Bottom of the lowest band, from local energies, in an orthorhombic lattice with space group Pbcm

A particle in the infinite continuum has H = −∇² + V, where

V = 2 C₁ − C₂ − 0.8 C₃
C₁ = cos x
C₂ = sin x cos y sin z
C₃ = sin 2x sin y

The coordinates are the phases bᵢ·r of the cell's reciprocal basis, so ∇² = ∂x² + 1.5∂y² + 2∂z², with energies in units of ħ²b₁²/2m. Reciprocal vectors G = (h, j, l) have integer entries, and |G|² = h² + 1.5j² + 2l². Bound the least energy E₀, which is measured from V's mean.

Bounds are rounded outwards (lower ones down, upper ones up). Percentages come from the printed numbers.

Term by term V ≥ −(2×1 + 1×1 + 0.8×1) = −3.8, and subdividing the cell proves V ≥ v = −2.59. To improve on E₀ ≥ −2.59, write H = (∇ + ∇S)†·(∇ + ∇S) + ε, with S real and periodic. Here ε = V + ∇²S − |∇S|² is the local energy of exp(−S). The first term is nonnegative and annihilates exp(−S), so min ε ≤ E₀ ≤ max ε (Barta).

Build S from C₁, C₂ and C₃. Each symmetrized wave C below has −∇²C = tC, so its coefficient in ∇Cᵢ·∇Cⱼ is that in CᵢCⱼ times (tᵢ + tⱼ − t)/2.

wave | t | size at most
C₁ | 1 | 1
C₂ | 4.5 | 1
C₃ | 5.5 | 1
C₄ = sin x sin y | 2.5 | 1
C₅ = cos 2x | 4 | 1
C₆ = cos 2y | 6 | 1
C₇ = sin 2x cos y sin z | 7.5 | 1
C₈ = cos 2z | 8 | 1
C₉ = cos x sin 2y sin z | 9 | 1
C₁₀ = cos 2x cos 2y | 10 | 1
C₁₁ = sin 3x sin y | 10.5 | 1
C₁₂ = cos 2x cos 2z | 12 | 1
C₁₃ = cos 2y cos 2z | 14 | 1
C₁₄ = cos 4x | 16 | 1
C₁₅ = cos 3x sin 2y sin z | 17 | 1
C₁₆ = cos 2x cos 2y cos 2z | 18 | 1
C₁₇ = cos 4x cos 2y | 22 | 1

C₁² = 1/2 + (1/2) C₅, so |∇C₁|² = 1/2 − (1/2) C₅
C₁C₂ = (1/2) C₇, so ∇C₁·∇C₂ = −(1/2) C₇
C₁C₃ = (1/2) C₄ + (1/2) C₁₁, so ∇C₁·∇C₃ = C₄ − C₁₁
C₂² = 1/8 − (1/8) C₅ + (1/8) C₆ − (1/8) C₈ − (1/8) C₁₀ + (1/8) C₁₂ − (1/8) C₁₃ + (1/8) C₁₆, so |∇C₂|² = 9/16 − (5/16) C₅ + (3/16) C₆ − (1/16) C₈ + (1/16) C₁₀ − (3/16) C₁₂ + (5/16) C₁₃ − (9/16) C₁₆
C₂C₃ = (1/4) C₉ − (1/4) C₁₅, so ∇C₂·∇C₃ = (1/8) C₉ + (7/8) C₁₅
C₃² = 1/4 − (1/4) C₆ − (1/4) C₁₄ + (1/4) C₁₇, so |∇C₃|² = 11/8 − (5/8) C₆ + (5/8) C₁₄ − (11/8) C₁₇

For S = s₁C₁ + s₂C₂ + s₃C₃, ε has mean −0.5 s₁² − 0.5625 s₂² − 1.375 s₃², and its terms include C₁ times 2 − s₁, C₂ times −1 − 4.5 s₂ and C₃ times −0.8 − 5.5 s₃.

The coefficients 2, −2/9 and −8/55 would make ∇²S cancel V. Tuned for a term-by-term estimate, S = 0.098 C₁ − 0.22 C₂ − 0.14 C₃ gives
ε = −0.058977 + 1.902 C₁ − 0.01 C₂ − 0.03 C₃ + 0.02744 C₄ + 0.019927 C₅ + 0.003175 C₆ − 0.02156 C₇ + 0.003025 C₈ − 0.0077 C₉ − 0.003025 C₁₀ − 0.02744 C₁₁ + 0.009075 C₁₂ − 0.015125 C₁₃ − 0.01225 C₁₄ − 0.0539 C₁₅ + 0.027225 C₁₆ + 0.02695 C₁₇.
The waves add up to at most 2.200 in size, so E₀ ≥ −2.26.

Tuned for the true minimum, S = 0.73 C₁ − 0.17 C₂ − 0.12 C₃ gives
ε = −0.30250625 + 1.27 C₁ − 0.235 C₂ − 0.14 C₃ + 0.1752 C₄ + 0.27548125 C₅ + 0.00358125 C₆ − 0.1241 C₇ + 0.00180625 C₈ − 0.0051 C₉ − 0.00180625 C₁₀ − 0.1752 C₁₁ + 0.00541875 C₁₂ − 0.00903125 C₁₃ − 0.009 C₁₄ − 0.0357 C₁₅ + 0.01625625 C₁₆ + 0.0198 C₁₇.
At (π, π/2, 0), ε ≈ −1.33, and subdivision proves −1.36 ≤ ε ≤ 1.4 everywhere.

Since min ε is concave in S, it can be maximized numerically, and then proved by subdivision. The listed waves join S in order of their terms' sizes in the last ε above. The shortfall is measured from the upper end of −1.11910 ≤ E₀ ≤ −1.11909, which Ritz's method and a Schur complement give in 576 fully symmetric functions (the ground state is positive, so it has that symmetry).

waves in S | rounded coefficients of C₁, C₂, C₃ | E₀ ≥ | relative shortfall | time
C₁, C₂ and C₃ | 0.74, −0.16, −0.12 | −1.356 | 21% | 95 ms
+ C₄, C₅ | 1.1, −0.17, −0.07 | −1.221 | 9.1% | 0.4 s
+ C₇, C₁₁, C₁₅ | 1.1, −0.19, −0.09 | −1.189 | 6.2% | 2.2 s
+ C₁₂, C₁₃, C₁₄, C₁₆, C₁₇ | 1.1, −0.19, −0.09 | −1.167 | 4.3% | 0.6 s
+ C₆, C₈, C₉, C₁₀ | 1.1, −0.19, −0.09 | −1.149 | 2.7% | 0.6 s
+ 17 more from the previous row's ε | 1.3, −0.21, −0.09 | −1.1238 | 0.42% | 0.96 s

Add one wave to C₁, C₂ and C₃ and optimize again, for six of the 14 others. C₄ with a rounded coefficient of 0.14 gives E₀ ≥ −1.259 (removing 41% of the shortfall), C₅ with 0.039 gives −1.345 (4.6%), C₇ with −0.016 gives −1.349 (3.0%), C₁₁ with −0.025 gives −1.247 (46%) and C₁₅ with −0.0034 gives −1.348 (3.4%). C₁₇ removes little or nothing.

Second-order perturbation theory gives −2²×(1/2)/1 − 1²×(1/8)/4.5 − 0.8²×(1/4)/5.5 ≈ −2.057, which is provably too low, by about 84% of |E₀|.